The best shape of cluster for the Kondo–Hubbard model on a two-dimensional net with four-rings, hexagons and three sites per cell at n = 1

Spin-½ electrons move on an infinite two-dimensional lattice with sites A, B and C in each cell. Each site i also has a localized spin ½, labelled i′. Each cell's bonds, with the far end's cell offset in brackets, are of three types:
  α: A–C, C–A(1,0)
  β: B–C, B–C(1,0)
  γ: B–C(0,1)
Coordination numbers are 2 for A, 3 for B, and 5 for C.

  H = −Σ_bonds t T_ij + Σ_sites [(U/2) q_i² + J_K S_i·S_i′],

with T_ij = Σ_σ (c†_iσ c_jσ + h.c.), q_i = n_i − 1 and S_i the spin at i. Here t = 1, U = 5 and J_K = 4. There is n = 1 electron per site, and e is the ground-state energy per site.

Which of these clusters of five sites gives the highest lower bound on e? Sites are named by position, so B10 is site B of cell (1,0).
  (a) B00 B01 C01 A02 C02
  (b) B00 A01 B01 C01 A11
  (c) B01 C01 B10 A11 C11
  (d) B00 C00 C01 A10 C10

Bounds are rounded outwards (lower ones down, upper ones up). Gaps come from the printed numbers.

Averaging a ground state over the lattice's symmetries keeps its energy and gives equivalent terms equal means. So if a cluster operator h has the same total coefficient, for each type of term, as one cell of H, then 3e = ⟨h⟩, which is at least the lowest level λ of h over all sectors of particle number and Sᶻ. Particle–hole symmetry makes a chemical potential unnecessary. A cluster's means refer to the lowest state of h, or to a mixture if there are several. A cell has two α bonds, two β bonds and one γ bond, so with the sites numbered as listed, equal weights are:
cluster | bonds | shape | weight of a bond (α, β, γ) | of a site (A, B, C)
(a) | α 45, β 23, γ 13 25 | path | 2, 2, 1/2 | 1, 1/2, 1/2
(b) | α 24 45, β 34, γ 14 | star | 1, 2, 1 | 1/2, 1/2, 1
(c) | α 24 45, β 12 15, γ 35 | 4-ring, one dangling site | 1, 1, 1 | 1, 1/2, 1/2
(d) | α 24 45, β 12 15, γ 13 | 4-ring, one dangling site | 1, 1, 1 | 1, 1, 1/3

Upper bounds come from trial states. Uncorrelated sites, filled at random so as to minimize just the on-site terms, have energy −3. A Fermi sea among frozen local spins (hardly any net spin) gives e ≤ −1.4371. Separate strips holding 4/5 of the bonds, in matrix-product states of bond dimension 50, give e ≤ −3.1243. A gap is the distance from a lower bound to −3.1243, relative to the energy −3 + 3.1243 = 0.1243 gained over the uncorrelated sites.

N lists the particle numbers in one optimal mixture, with uncertified probabilities.
cluster | equal weights | optimized weights | gap | N | seconds
(a) | −3.5476 | −3.4123 | 232% | 4 (0.036), 5 (0.927), 6 (0.037) | 3
(b) | −3.3209 | −3.2900 | 133% | 5 | 1
(c) | −3.2831 | −3.2369 | 91% | 4 (0.016), 5 (0.968), 6 (0.016) | 3
(d) | −3.2413 | −3.2366 | 90% | 5 | 1

Cluster (d) is best either way. Here a cluster with more bonds always gives the better optimized bound. Reweighting helps (a) most, by 0.1353.

The weights of (a) round to
  h = −2 T_45 − 2 T_23 − 0.25 T_13 − 0.75 T_25 + 4 S_4·S_4′ + 4 S_2·S_2′ + 2.01 S_3·S_3′ + 1.99 S_5·S_5′ + 2.5 q_4² + 2.5 q_2² + 1.26 q_3² + 1.24 q_5².
With 0, 1, 2, … electrons the lowest levels are about 7.50, 0.96, −5.24, −7.82, −10.236, −10.237, −10.236, −7.82, −5.24, 0.96, 7.50. The proved minimum gives e ≥ −10.2367/3 ≥ −3.4123.

For (d), h is the sum over rows of the coefficient times the average of the operators.
operators | equal share | mean at equal shares (uncertified) | optimized coefficient, rounded
S_i·S_i′ on C, total 4:
  S_2·S_2′, S_5·S_5′ | 2/3 | −0.71 | 2.82
  S_3·S_3′ | 1/3 | −0.73 | 1.18
q_i² on C, total 2.5:
  q_2², q_5² | 2/3 | 0.04 | 2.93
  q_3² | 1/3 | 0.02 | −0.43
The terms that leave no choice add −2(T_24 + T_45)/2 − 2(T_12 + T_15)/2 − T_13 + 4 S_4·S_4′ + 2.5 q_4² + 4 S_1·S_1′ + 2.5 q_1².
The levels are about 7.50, 1.22, −4.53, −6.97, −9.24, −9.710, −9.24, −6.97, −4.53, 1.22, 7.50. The proved minimum gives e ≥ −9.7097/3 ≥ −3.2366.

The gap 0.1123 of (d) splits among the terms of H by the difference of their uncertified means:
term | coefficient per site | mean in the bound | in the best trial state | part of the gap
T_ij on α bonds | −2/3 | 0.2738 | 0.1909 | 0.055
T_ij on β bonds | −2/3 | 0.2794 | 0.1909 | 0.059
T_ij on γ bonds | −1/3 | 0.3938 | 0.0000 | 0.131
S_i·S_i′ on A | 4/3 | −0.7216 | −0.7362 | −0.019
q_i² on A | 5/6 | 0.0330 | 0.0173 | −0.013
S_i·S_i′ on B | 4/3 | −0.6924 | −0.7362 | −0.058
q_i² on B | 5/6 | 0.0638 | 0.0173 | −0.039
S_i·S_i′ on C | 4/3 | −0.7205 | −0.7226 | −0.003
q_i² on C | 5/6 | 0.0345 | 0.0336 | −0.001

Two shapes can share H, each adding its own λ. Pairing (d) with (c) gives −3.2041. No other pair was tried.

Result: −3.2041 ≤ e ≤ −3.1243, a gap of 64%. The lower bound comes from pairing (d) with (c), by a separate certificate that is not shown.

With J_K and U set to zero, the optimized bounds become (a) −2.7226, (b) −1.7639, (c) −1.8048 and (d) −1.8653, so now (b) is best.